A donor in an oblate valley

The masses along x, y and z are 1, 1 and 0.2. In effective atomic units H = ½p_x² + ½p_y² + 2.5p_z² − 1/r. Enclose E, the lowest level with L_z = m = 0 and odd parity under z → −z, in the 3D continuum.

Bounds are rounded outwards (lower ones down, upper ones up). Gaps and percentages come from the printed numbers.

Lowering every inverse mass to 1 leaves a Coulomb level with n = 2, so E ≥ −1/(2·1·2²) ≥ −0.12500. The kinetic energy contains ½(p_x² + p_y² + p_z²) and 2p_z². Each can take part of the charge, as a Coulomb problem in 3 and 1 dimensions with n ≥ 2 and 1. Shares in the ratio 4 : 4 give E ≥ −1/16 ≥ −0.06250. From above, the trial function r e^(−λr) with nℓ = 2p has ⟨H⟩ = 1.7λ² − 0.5λ, and λ = 0.15 gives E ≤ −0.03675.

To prove E ≥ ε, show that H − ε has no negative eigenvalue. For a share t of the kinetic energy, write H − ε = [t(p² + λ²)/2 − 1/r] + W. The bracket is diagonal in the Sturmians, which are Coulomb functions with the common exponent λ and ⟨1/r⟩ = 1. Its entries are tλn − 1, with n = radial nodes + ℓ + 1, so only the first few are negative. W is a sum of squares ‖Xψ‖². Projecting each Xψ on a few Sturmians can only lower it, and leaves a finite matrix (Bazley–Fox).

Take t = 1, λ = 0.3 and ε = −0.04501, so that W = 2p_z² + 0.00001. Drop the last term, which is positive. Let c₁ to c₉ be ψ's coefficients on (nℓ) = 2p, 3p, 4p, 4f, 5p, 5f, 6p, 6f, 6h. The bracket is nonnegative on all others, and on these it gives
  −0.4c₁² − 0.1c₂² + 0.2c₃² + 0.2c₄² + 0.5c₅² + 0.5c₆² + 0.8c₇² + 0.8c₈² + 0.8c₉².
Projected on n ≤ 5, the term in p_z² adds
  0.7143(c₁ + (12/25)c₂ − (2√10/125)c₃ − 0.6072c₄ − (√5/25)c₅ − (3√5/25)c₆ − (√35/125)c₇ − (9√10/250)c₈)²
  + 0.8640(c₂ + (7√10/40)c₃ + (√10/60)c₄ − (√5/12)c₅ − (√5/4)c₆ − (√35/60)c₇ − (3√10/40)c₈)²
  + 0.9450(c₃ + (2/21)c₄ + (√2/3)c₅ + (√2/21)c₆ − (√14/21)c₇ − (3/7)c₈)²
  + 0.8914(c₄ + (5√2/52)c₆ − (4/39)c₈ − (5√35/39)c₉)²
  + 0.8400(c₅ + (1/7)c₆ + (2√7/7)c₇ + (3√2/14)c₈)²
  + 0.4121(c₆ + (√2/3)c₈ + (2√70/75)c₉)²
  + 0.3000(c₇)²
  + 0.3000(c₈)²
  + 0.3000(c₉)².
The sum has the diagonal 0.314, 0.929, 1.41, 1.37, 1.59, 1.27, 1.62, 1.51, 1.63. Eliminating c₉ down to c₁ gives the pivots 1.63, 1.50, 1.56, 1.20, 1.35, 1.04, 1.06, 0.524, 0.024. With no negative pivots, E ≥ −0.04501.

Now every square is projected on n ≤ N + 1 and ℓ ≤ max ℓ + 1. The upper bound is Rayleigh–Ritz's on n ≤ N, with its own λ, and both are checked in interval arithmetic.
N | max ℓ | functions | λ | t | lower | upper | gap/binding | seconds, given λ
2 | 1 | 1 | 0.3 | 0.99997 | −0.0486 | −0.0367 | 0.28 | 0.04
3 | 2 | 2 | 0.25 | 0.99997 | −0.0461 | −0.0367 | 0.22 | 0.04
4 | 3 | 4 | 0.3 | 0.96 | −0.04355 | −0.0416 | 0.046 | 0.04
6 | 5 | 9 | 0.3 | 0.95 | −0.042882 | −0.04259 | 0.0068 | 0.04
8 | 7 | 16 | 0.3 | 0.95 | −0.042804 | −0.042751 | 0.0012 | 0.05
11 | 10 | 30 | 0.3 | 0.95 | −0.0427876 | −0.0427772 | 2.4e-4 | 0.05
15 | 11 | 54 | 0.4 | 0.53 | −0.04278334 | −0.04278235 | 2.3e-5 | 0.05
21 | 13 | 98 | 0.5 | 0.34 | −0.042782918 | −0.042782827 | 2.1e-6 | 0.07
29 | 16 | 168 | 0.6 | 0.23 | −0.0427828790 | −0.0427828697 | 2.2e-7 | 0.1
The binding energy obeys 0.0427828697 ≤ −E ≤ 0.0427828790, and relative gaps use its lower end. The earlier lower bounds fall short of the best upper one by 192% (heaviest mass), 46% (split charge) and 5.2% (the worked projection).

At N = 15 and ε = −0.04278334, W = 0.235(p_x² + p_y²) + 2.235p_z² + 0.00038334. Without the term in p_x² + p_y², the bound is −0.0502; without p_z², the bound is −0.18.

Keeping only the lowest angular momenta, at N = 15 and the same λ, with t searched afresh:
max ℓ | its weight in ψ at N = 29 (uncertified) | lower | upper
1 | 0.8656 | −0.0483 | −0.0367
3 | 0.1200 | −0.04356 | −0.0417
5 | 0.0129 | −0.042876 | −0.04264
7 | 0.0013 | −0.042795 | −0.042764
9 | 1.4e-4 | −0.0427845 | −0.0427804

The best Ritz function's moments (uncertified), with the first trial's in brackets, are ⟨1/r⟩ ≈ 0.0856 (0.0750), ⟨x² + y²⟩ ≈ 49.4 (133), ⟨z²⟩ ≈ 221 (200), ⟨p_x² + p_y²⟩ ≈ 0.0232 (0.00900) and ⟨p_z²⟩ ≈ 0.0125 (0.0135).

Other levels, bounded the same way:
sector | level | lower | upper | level − E ≥ | ≤
m = 0, even in z | 1 | −0.269355 | −0.269334 | −0.226573 | −0.226551
m = 1, even in z | 1 | −0.083655 | −0.083650 | −0.040873 | −0.040867
m = 1, odd in z | 1 | −0.024572 | −0.024570 | 0.018210 | 0.018213

The sector's lowest level of H + gp_z² is concave in g, and its slope is the mean ⟨p_z²⟩. So the chords between lower bounds at ±g and E ≤ −0.0427828697 enclose that mean.
g | lower at g | lower at −g | mean ≥ | ≤
0.8 | −0.0348528106 | −0.0563544001 | 0.0099 | 0.0170
0.07 | −0.0419295565 | −0.0436760538 | 0.01219 | 0.01276
0.007 | −0.0426958006 | −0.0428703557 | 0.012438 | 0.012498